Consistent marginals for the spin-½ XYZ chain with a three-spin term

Each site n ∈ ℤ has a spin Sₙ of length ½ (ħ = 1), and

H = Σₙ [SˣₙSˣₙ₊₁ + 0.5 SʸₙSʸₙ₊₁ + 0.2 SᶻₙSᶻₙ₊₁ + 3 (SˣₙSᶻₙ₊₁Sˣₙ₊₂ + SʸₙSᶻₙ₊₁Sʸₙ₊₂)].

Bound the ground-state energy per site, e, by requiring a cluster's density matrix to look translation invariant.

Gaps and percentages come from the printed, rounded numbers, unless stated otherwise.

On S₁S₂S₃, sharing each term equally among its copies gives

K = (1/2) (Sˣ₁Sˣ₂ + Sˣ₂Sˣ₃) + (1/4) (Sʸ₁Sʸ₂ + Sʸ₂Sʸ₃) + (1/10) (Sᶻ₁Sᶻ₂ + Sᶻ₂Sᶻ₃) + 3 (Sˣ₁Sᶻ₂Sˣ₃ + Sʸ₁Sᶻ₂Sʸ₃),

whose translates add up to H. The sectors of K begin at −0.84694 for even parity of the number of steps down from all spins up and −0.75 for odd. The lowest is a root of 1600λ³ + 1200λ² − 129λ + 2. So e ≥ −0.8470 (bounds are verified and rounded outwards). Averaged over translations, the true state has the same reduced density matrix (marginal) on S₁S₂ and S₂S₃, and minimizing ⟨K⟩ under that condition raises the bound to −0.8095. To see what matters, each row below requires one more operator to have the same mean on all its copies in the cluster. Each was picked for its gain and simplicity, from up to 13 tried at that step.

operator | copies' means in the previous optimal density matrix | e ≥ | part of the full gain so far
Sᶻₙ | −0.05, −0.39, −0.05 | −0.8095 | 100%

The multipliers of these conditions add terms that cancel between translates. Rounded, they give the certificate

K′ = 0.5 Sˣ₁Sˣ₂ + 0.5 Sˣ₂Sˣ₃ + 0.25 Sʸ₁Sʸ₂ + 0.25 Sʸ₂Sʸ₃ + 0.1 Sᶻ₁Sᶻ₂ + 0.1 Sᶻ₂Sᶻ₃ + 3 (Sˣ₁Sᶻ₂Sˣ₃ + Sʸ₁Sᶻ₂Sʸ₃) + 0.06 Sᶻ₁ − 0.12 Sᶻ₂ + 0.06 Sᶻ₃.

On ↑↑↓, ↑↓↑, ↓↑↑, ↓↓↓ the matrix is [[−0.06, 0.1875, 0.75, 0.0625], [0.1875, 0.07, 0.1875, 0], [0.75, 0.1875, −0.06, 0.0625], [0.0625, 0, 0.0625, 0.05]]. The sectors of K′ begin at −0.809 for even parity and −0.81 for odd. So e ≥ −0.81. The last row's −0.8095 uses the multipliers before rounding, in a separate certificate.

On S₁…S₅, equal shares give −0.6445, and equal marginals on S₁…S₄ and S₂…S₅ give −0.5927.

operator | copies' means in the previous optimal density matrix | e ≥ | part of the full gain so far | lost if only this row is dropped (from unrounded values)
SˣₙSᶻₙ₊₁Sˣₙ₊₂ + SʸₙSᶻₙ₊₁Sʸₙ₊₂ | −0.175, −0.220, −0.175 | −0.6287 | 31% | 65%
SˣₙSˣₙ₊₁ | −0.16, −0.02, −0.02, −0.16 | −0.6091 | 68% | 55%
Sᶻₙ | 0.12, 0.13, −0.02, 0.13, 0.12 | −0.5985 | 89% | 13%
SʸₙSʸₙ₊₁ | −0.11, −0.01, −0.01, −0.11 | −0.5935 | 98% | 10%

Rounded, the multipliers of these conditions give

K″ = 0.1 Sˣ₁Sˣ₂ + 0.4 Sˣ₂Sˣ₃ + 0.4 Sˣ₃Sˣ₄ + 0.1 Sˣ₄Sˣ₅ + 0.07 Sʸ₁Sʸ₂ + 0.18 Sʸ₂Sʸ₃ + 0.18 Sʸ₃Sʸ₄ + 0.07 Sʸ₄Sʸ₅ + 0.05 Sᶻ₁Sᶻ₂ + 0.05 Sᶻ₂Sᶻ₃ + 0.05 Sᶻ₃Sᶻ₄ + 0.05 Sᶻ₄Sᶻ₅ + 1.37 (Sˣ₁Sᶻ₂Sˣ₃ + Sʸ₁Sᶻ₂Sʸ₃) + 0.26 (Sˣ₂Sᶻ₃Sˣ₄ + Sʸ₂Sᶻ₃Sʸ₄) + 1.37 (Sˣ₃Sᶻ₄Sˣ₅ + Sʸ₃Sᶻ₄Sʸ₅) + 0.02 Sᶻ₁ + 0.01 Sᶻ₂ − 0.06 Sᶻ₃ + 0.01 Sᶻ₄ + 0.02 Sᶻ₅.

The sectors of K″ begin at −0.59428 for even parity and −0.59494 for odd. So e ≥ −0.5950. The last row's −0.5935 uses the multipliers before rounding, and the full −0.5927 uses all the conditions, in separate certificates.

Matrix-product states of bond dimension χ give e ≤ −0.442 (χ = 2), −0.501 (χ = 4), −0.516 (χ = 8), −0.520 (χ = 16) and −0.521 (χ = 32). The best product state found has −0.329, so the correlation energy is about 0.192. The table's three lower bounds impose no condition, equal means for the terms of H, and equal marginals. The gap from the third to −0.521 is given relative to the correlation energy.

cluster | states | no condition | terms of H | marginals | gap | time
S₁S₂S₃ | 8 | −0.8470 | −0.8470 | −0.8095 | 150% | 0.4 s
S₁…S₄ | 16 | −0.768 | −0.755 | −0.755 | 122% | 0.03 s
S₁…S₅ | 32 | −0.6445 | −0.601 | −0.5927 | 37% | 0.04 s
S₁…S₆ | 64 | −0.622 | −0.585 | −0.577 | 29% | 0.07 s
S₁…S₇ | 128 | −0.611 | −0.579 | −0.577 | 29% | 0.5 s

Hence −0.577 ≤ e ≤ −0.521. The lower bound comes from the marginals on S₁…S₇, by a separate certificate that is not printed. On S₁…S₇, operators outside H close 3% of the gap left at −0.579.

uncertified mean | optimum on 3 spins | on 7 | trial state
SˣₙSˣₙ₊₁ | −0.099 | −0.084 | −0.085
SʸₙSʸₙ₊₁ | −0.060 | −0.029 | −0.003
SᶻₙSᶻₙ₊₁ | −0.022 | −0.008 | −0.004
SˣₙSᶻₙ₊₁Sˣₙ₊₂ + SʸₙSᶻₙ₊₁Sʸₙ₊₂ | −0.225 | −0.159 | −0.145
Sᶻₙ | −0.044 | −0.066 | −0.017

The optimum has entropy 0.94 bits on S₁S₂S₃ but 1.83 on S₁S₂, a drop that no translation-invariant state can have. On S₁…S₇ the drop is 0.99 bits.

With coefficient g on O = SˣₙSᶻₙ₊₁Sˣₙ₊₂ + SʸₙSᶻₙ₊₁Sʸₙ₊₂, equal marginals within S₁…S₆ and freshly optimized trial states with χ ≤ 16 give:

g | e ≥ | e ≤ | product state | gap | ⟨O⟩ at the optimum | in the trial state
0.75 | −0.308 | −0.296 | −0.257 | 31% | −0.060 | −0.041
1.5 | −0.364 | −0.335 | −0.275 | 48% | −0.082 | −0.062
3 | −0.577 | −0.520 | −0.329 | 30% | −0.159 | −0.144
4.5 | −0.825 | −0.744 | −0.392 | 23% | −0.170 | −0.152
6 | −1.082 | −0.974 | −0.459 | 21% | −0.173 | −0.155